Which of P, Q, G, T1 and T2 are needed: 6 electrons in 6 orbitals of the anion B1[CH-]C1

The anion C₂H₄B⁻ (SMILES B1[CH-]C1, with its heavy atoms numbered from the left). Bond lengths in Å: B–C2 1.40; C2–C3 1.51; C3–H7 1.12. We keep 6 electrons in 6 atom-centred combinations of RHF/cc-pVDZ orbitals, and freeze the other 16. They are 1 = sp(C2→C3), 2 = sp(C3→C2), 3 = sp(C3→H7), 4 = s(H7), 5 = pz(B), 6 = p(C2).

H = Σ h_pq E_pq + ½ Σ (pq|rs)(E_pq E_rs − δ_qr E_ps), where E_pq = a_p†a_q + b_p†b_q, and a and b annihilate up and down electrons. Our bounds are for this finite model, defined by these rounded integrals, with h_pq = h_qp, (pq|rs) = (qp|rs) = (rs|pq) and all others zero. Repulsion integrals under 4 were replaced by their mean field. All energies are in millihartree.
h11 = −2177, h22 = −2330, h33 = −2196, h44 = −1682, h55 = −1334, h66 = −1845, h12 = −483, h13 = −14, h14 = −34, h15 = −2, h16 = −17, h23 = −140, h24 = −64, h26 = −13, h34 = −371, h35 = −57, h36 = −85, h45 = 14, h46 = 15, h56 = −117
(11|11) = 772, (11|22) = 488, (11|33) = 364, (11|44) = 248, (11|55) = 316, (11|66) = 582, (22|22) = 770, (22|33) = 631, (22|44) = 361, (22|55) = 302, (22|66) = 369, (33|33) = 805, (33|44) = 485, (33|55) = 268, (33|66) = 296, (44|44) = 773, (44|55) = 201, (44|66) = 219, (55|55) = 487, (55|66) = 306, (66|66) = 581
(12|12) = 15, (13|13) = 5, (16|16) = 57, (23|23) = 62, (24|24) = 7, (26|26) = 5, (34|34) = 15, (56|56) = 7
(11|12) = 11, (11|13) = −23, (11|14) = −8, (11|23) = 13, (11|24) = 15, (11|34) = −10, (11|36) = 9, (11|56) = −15, (22|12) = 16, (22|14) = −4, (22|23) = 19, (22|24) = 23, (22|34) = −25, (22|36) = 7, (33|12) = −11, (33|13) = 22, (33|16) = 4, (33|23) = 25, (33|24) = 7, (33|26) = 9, (33|35) = −14, (33|36) = −12, (44|12) = −4, (44|13) = 14, (44|16) = 9, (44|23) = 20, (44|24) = −18, (44|26) = 8, (44|34) = 22, (44|35) = −6, (44|36) = −6, (44|45) = 4, (44|46) = 7, (55|12) = 9, (55|13) = −6, (55|23) = −6, (55|24) = 6, (55|34) = −6, (55|36) = 5, (55|56) = −9, (66|12) = −4, (66|13) = −17, (66|14) = −5, (66|23) = 9, (66|24) = 11, (66|34) = −6, (66|46) = 4, (66|56) = −12
(12|36) = 4, (13|16) = 5, (13|23) = −4, (16|23) = 13, (23|24) = −6, (23|26) = 7, (23|34) = 6

We want the energy E of the lowest singlet to within 0.4. In which order should the standard conditions be added, and which make others redundant? The variational 2-RDM (two-electron reduced density matrix) lower bound, or bootstrap, is a semidefinite program. Its unknowns are the one- and two-body moments (expectation values), and it minimizes ⟨H⟩ under conditions that the true state meets. The moments that it finds, the minimizer, need not be those of any state. They can be taken real, and averaged over spin rotations. They obey the sum rules ⟨N⟩ = 6, ⟨E_pq N⟩ = 6⟨E_pq⟩ and ⟨S²⟩ = 0, with ⟨b_p†a_q S₊⟩ = 0 since S₊ = Σ a_p†b_p annihilates a singlet. The usual conditions are ⟨O†O⟩ ≥ 0 for every O that removes two electrons (the P condition), adds two (Q) or moves one (G), and each splits into a singlet and a triplet block by the spin of O. We start with G alone. We leave aside doublet T2, which is by far the largest block. At each step we try several further conditions, and keep the cheapest that meets the target, or else the cheapest that gains at least half as much as the best.

For orbital 1, say, α1 = a1†a1, β1 = b1†b1, α1′ = 1 − α1, n1 = E11, m1 = 2 − n1, q1 = n1 − 1, S1 is its spin, and s1 projects on single occupation. A configuration lists the number of electrons in each orbital. The upper bound comes from a trial state, here the lowest singlet eigenvector, at −7898.505. Its main configurations, with their weights rounded down, are 111111 19.7%, 111102 10.2%, 021111 7.3%, 201111 7.2%, 112011 7.0%, 110211 6.5%. Numbers are computed in floating point unless they are called proved. Proved bounds are rounded outwards. Unproved energies and gains can be off by 1 in their last digit, as we round them so that they add up. Working uses the printed numbers, an expectation value given without working uses the unrounded moments, and a 0 may be a small number rounded.

Step 1. G alone gives −7909.256, which leaves a gap of 10.751. We show a few of the moments, rounded, in units of 10⁻⁴. We mostly pick ones that differ a lot from the trial state's, or that a test below depends on.
moment | meaning | trial state | minimizer
s3 | sp(C3→H7) singly occupied | 5855 | 6000
s4 | s(H7) singly occupied | 5902 | 6030
S1·S3 | spin correlation of sp(C2→C3) and sp(C3→H7) | −72 | −16
S2·S3 | spin correlation of sp(C3→C2) and sp(C3→H7) | 69 | 14
S2·S6 | spin correlation of sp(C3→C2) and p(C2) | −126 | −59
E32² | a pair from sp(C3→C2) to sp(C3→H7) | −63 | −865
E61² | a pair from sp(C2→C3) to p(C2) | −88 | −792
Against the trial state, the minimizer changes the terms of H that move no electrons by −10.99. Among the others, it saves most on moving a pair from sp(C3→C2) to sp(C3→H7) (−4.97), then a pair from sp(C2→C3) to p(C2) (−4.01).

To find the numbered tests, we scan thousands of simple inequalities at the minimizer, and pick a few that it breaks, favouring short ones with a large estimated gain.

(1) An odd number of electrons in sp(C2→C3) and sp(C3→C2) leaves a net spin. With Y = q1 + q2 + 2 q3 + 2 q4 − 1 and T = S1 + S2, Y + 2Tz is odd, so its square is at least 1, and averaging over rotations gives 3Y² + 4T² ≥ 3.
⟨Y²⟩ = ⟨11 − 2 q1 − 2 q2 − 4 q3 − 4 q4 − s1 − s2 − 4 s3 − 4 s4 + 2 q1q2 + 4 q1q3 + 4 q1q4 + 4 q2q3 + 4 q2q4 + 8 q3q4⟩ = 110000 − 2(−204) − 2(226) − 4(339) − 4(111) − 5918 − 5917 − 4(6000) − 4(6030) + 2(−4079) + 4(218) + 4(−162) + 4(−221) + 4(161) + 8(−3791) = 9699
⟨T²⟩ = ⟨¾ s1 + ¾ s2 + 2 S1·S2⟩ = ¾(5918) + ¾(5917) + 2(−4437) = 2.25
⟨3Y² + 4T² − 3⟩ = 3(9699) + 4(2.25) − 30000 = −894, which is impossible. The trial state gives 240.

(2) This tests the amplitude for moving an electron from sp(C3→H7) to s(H7) with the Q operators u = a3†b3†, v = a3†b4† and w = a2†b2†.
⟨u†u⟩ = ⟨α3′β3′⟩ = ⟨½ − ½ q3 − ½ s3⟩ = 5000 − ½(339) − ½(6000) = 1830.5
⟨v†v⟩ = ⟨α3′β4′⟩ = ⟨¼ − ¼ q3 − ¼ q4 + ¼ q3q4 − ⅓ S3·S4⟩ = 2500 − ¼(339) − ¼(111) + ¼(−3791) − ⅓(−4317) ≈ 2879
⟨w†w⟩ = ⟨α2′β2′⟩ = ⟨½ − ½ q2 − ½ s2⟩ = 5000 − ½(226) − ½(5917) = 1928.5
⟨u†v⟩ = ⟨−b4†b3 + b4†b3α3⟩ = ⟨−½ E43m3⟩ = −½(4592) = −2296
⟨u†w⟩ = ⟨a3†b3†b2a2⟩ = ⟨½ E32²⟩ = ½(−865) = −432.5
⟨v†w⟩ = ⟨a3†b4†b2a2⟩ = ⟨½ E32E42⟩ = ½(10) = 5
For O = 5u + 4v + w, ⟨O†O⟩ = 25(1830.5) + 16(2879) + 1928.5 + 40(−2296) + 10(−432.5) + 8(5) = −2370, which is impossible. The trial state gives 1983.

Erdahl's T1 condition is ⟨O†O + OO†⟩ ≥ 0 for any sum O of products of three annihilators. The three-body terms cancel. T2 is like T1, but for products of a creator followed by two annihilators. Doublet or quartet limits O to that spin.
A condition's cost is its number of Lagrange multipliers: one for an equation or inequality, and r(r + 1)/2 for each spin block with r rows, which makes 2034 for P, Q and G. Its least eigenvalue is that of its matrix at the current minimizer, in the moments' units, with a row for each distinct product of operators. Its gain is the rise in the bound when we add it and solve again.
condition | cost | least eigenvalue | gain
singlet P | 231 | −510 | 4.976
triplet P | 120 | −16 | 0.279
singlet Q | 231 | −500 | 5.085
triplet Q | 120 | −12 | 0.243
doublet T1 | 2485 | −423 | 9.457
quartet T1 | 210 | −27 | 1.071
quartet T2 | 4095 | −209 | 9.247
We keep singlet Q, and the gap falls to 5.666.

Step 2.
moment | meaning | trial state | minimizer
s1 | sp(C2→C3) singly occupied | 5683 | 5743
S1·S2 | spin correlation of sp(C2→C3) and sp(C3→C2) | −4252 | −4304
S3·S5 | spin correlation of sp(C3→H7) and pz(B) | −58 | −145
S3·S6 | spin correlation of sp(C3→H7) and p(C2) | −78 | −4
E32² | a pair from sp(C3→C2) to sp(C3→H7) | −63 | −278

(3) This tests the amplitude for moving an electron from sp(C2→C3) to sp(C3→C2) with the T2 operators u = b2†a1a2, v = b1†a1a2 and w = b5†a2a6, writing (u,v) for ⟨u†v + vu†⟩.
(u,u) = ⟨α1α2β2′ + α1′α2′β2⟩ = ⟨½ s2 + ⅔ S1·S2⟩ = ½(5743) + ⅔(−4304) ≈ 2.2
(v,v) = ⟨α1β1′α2 + α1′β1α2′⟩ = ⟨½ s1 + ⅔ S1·S2⟩ = ½(5743) + ⅔(−4304) ≈ 2.2
(w,w) = ⟨α2β5′α6 + α2′β5α6′⟩ = ⟨¼ − ¼ q2q5 + ¼ q2q6 − ¼ q5q6 + ⅓ S2·S5 + ⅓ S2·S6 + ⅓ S5·S6⟩ = 2500 − ¼(−383) + ¼(481) − ¼(−3729) + ⅓(165) + ⅓(−186) + ⅓(−4367) ≈ 2186
(u,v) = ⟨b2†b1 − b2†b1α1 − b2†b1α2⟩ = ⟨−½ E21n2 + ½ E21m1⟩ = −½(5040) + ½(5025) = −7.5
(u,w) = ⟨a6†b2†b5a1⟩ = ⟨⅙ E21E65 + ⅓ E61E25⟩ = ⅙(9508) + ⅓(−4477) ≈ 92
(v,w) = ⟨a6†b1†b5a1⟩ = ⟨⅙ E65 + ⅙ E65q1 + ⅓ E15E61⟩ = ⅙(8938) + ⅙(−168) + ⅓(−4311) ≈ 24.7
For O = 19u + 15v − w, (O,O) = 361(2.2) + 225(2.2) + 2186 + 570(−7.5) − 38(92) − 30(24.7) ≈ −5037, which is impossible. The trial state gives 2892.

(4) This tests the amplitude for moving a pair from sp(C2→C3) to p(C2) with the T1 operators u = a1b1a2, v = a2a3b3 and w = a2a6b6.
(u,u) = ⟨α1β1α2 + α1′β1′α2′⟩ = ⟨½ − ½ s1 + ½ q1q2⟩ = 5000 − ½(5743) + ½(−4253) = 2
(v,v) = ⟨α2α3β3 + α2′α3′β3′⟩ = ⟨½ − ½ s3 + ½ q2q3⟩ = 5000 − ½(5881) + ½(−306) = 1906.5
(w,w) = ⟨α2α6β6 + α2′α6′β6′⟩ = ⟨½ − ½ s6 + ½ q2q6⟩ = 5000 − ½(6120) + ½(481) = 2180.5
(u,v) = ⟨a3†b3†b1a1⟩ = ⟨½ E31²⟩ = ½(−237) = −118.5
(u,w) = ⟨a6†b6†b1a1⟩ = ⟨½ E61²⟩ = ½(−310) = −155
(v,w) = ⟨a6†b6†b3a3⟩ = ⟨½ E63²⟩ = ½(83) = 41.5
For O = 20u + v + w, (O,O) = 400(2) + 1906.5 + 2180.5 + 40(−118.5) + 40(−155) + 2(41.5) = −5970, which is impossible. The trial state gives 2846.

condition | cost | least eigenvalue | gain
singlet P | 231 | −125 | 0.981
triplet P | 120 | −24 | 0.397
triplet Q | 120 | −23 | 0.448
doublet T1 | 2485 | −118 | 5.030
quartet T1 | 210 | −21 | 0.851
quartet T2 | 4095 | −94 | 4.917
The last addition has raised the gain of triplet P from 0.279 to 0.397. We keep doublet T1, and the gap falls to 0.636.

Step 3.
moment | meaning | trial state | minimizer
S3·S5 | spin correlation of sp(C3→H7) and pz(B) | −58 | −88
S3·S6 | spin correlation of sp(C3→H7) and p(C2) | −78 | −50
S4·S5 | spin correlation of s(H7) and pz(B) | −38 | −13
E32 | an electron from sp(C3→C2) to sp(C3→H7) | 111 | 116
E53 | an electron from sp(C3→H7) to pz(B) | 1278 | 1288

condition | cost | least eigenvalue | gain
singlet P | 231 | −5.2 | 0.080
triplet P | 120 | 0.76 | 0.000
triplet Q | 120 | −0.18 | 0.001
quartet T1 | 210 | −1.5 | 0.011
quartet T2 | 4095 | −1.9 | 0.119
The last addition has cut the gain of triplet P from 0.397 to 0.000. We keep singlet P, and the gap falls to 0.556.

Step 4.
moment | meaning | trial state | minimizer
S3·S5 | spin correlation of sp(C3→H7) and pz(B) | −58 | −85
S3·S6 | spin correlation of sp(C3→H7) and p(C2) | −78 | −52
S4·S5 | spin correlation of s(H7) and pz(B) | −38 | −15
E53 | an electron from sp(C3→H7) to pz(B) | 1278 | 1287
E63 | an electron from sp(C3→H7) to p(C2) | 1492 | 1497
Against the trial state, the minimizer changes the terms of H that move no electrons by −1.22. Among the others, it saves most on moving an electron from sp(C3→H7) to pz(B) (−0.13), then an electron from sp(C3→H7) to p(C2) (−0.09), then an electron from sp(C3→C2) to sp(C3→H7) (−0.07).

condition | cost | least eigenvalue | gain
triplet P | 120 | 0.85 | 0.000
triplet Q | 120 | 0.16 | 0.000
quartet T1 | 210 | −1.2 | 0.013
quartet T2 | 4095 | −2.2 | 0.090
We keep quartet T2, and the gap falls to 0.466.

In one more step we solve with 3 conditions, but the one that we would keep narrows the gap by under 1%. We stop without it.

The bound falls short of the target.

T2′ extends T2 by letting each of its two squares add its own single annihilators, on any of the same orbitals, to O.
We are left with singlet G, triplet G, singlet Q, doublet T1, singlet P and quartet T2, which cost 8374 and leave 0.466. For comparison, P, Q and G leave 3.669, and all nine blocks leave 0.464. Adding all of T2′ to those, at a cost of 30201, would leave 0.052.

For the conditions that we kept, the Lagrange multipliers write H as a constant plus terms with nonnegative expectation values (a sum-of-squares certificate, too long to print). Rounding them and the trial state, checking in exact arithmetic and rounding the result outwards proves −7898.972 ≤ E ≤ −7898.505.
Evaluating the certificate in the trial state shows where the remaining gap is, rounded so as to add up: 0.194 in singlet G, 0.017 in triplet G, 0.024 in singlet Q, 0.110 in doublet T1, 0.011 in singlet P and 0.110 in quartet T2.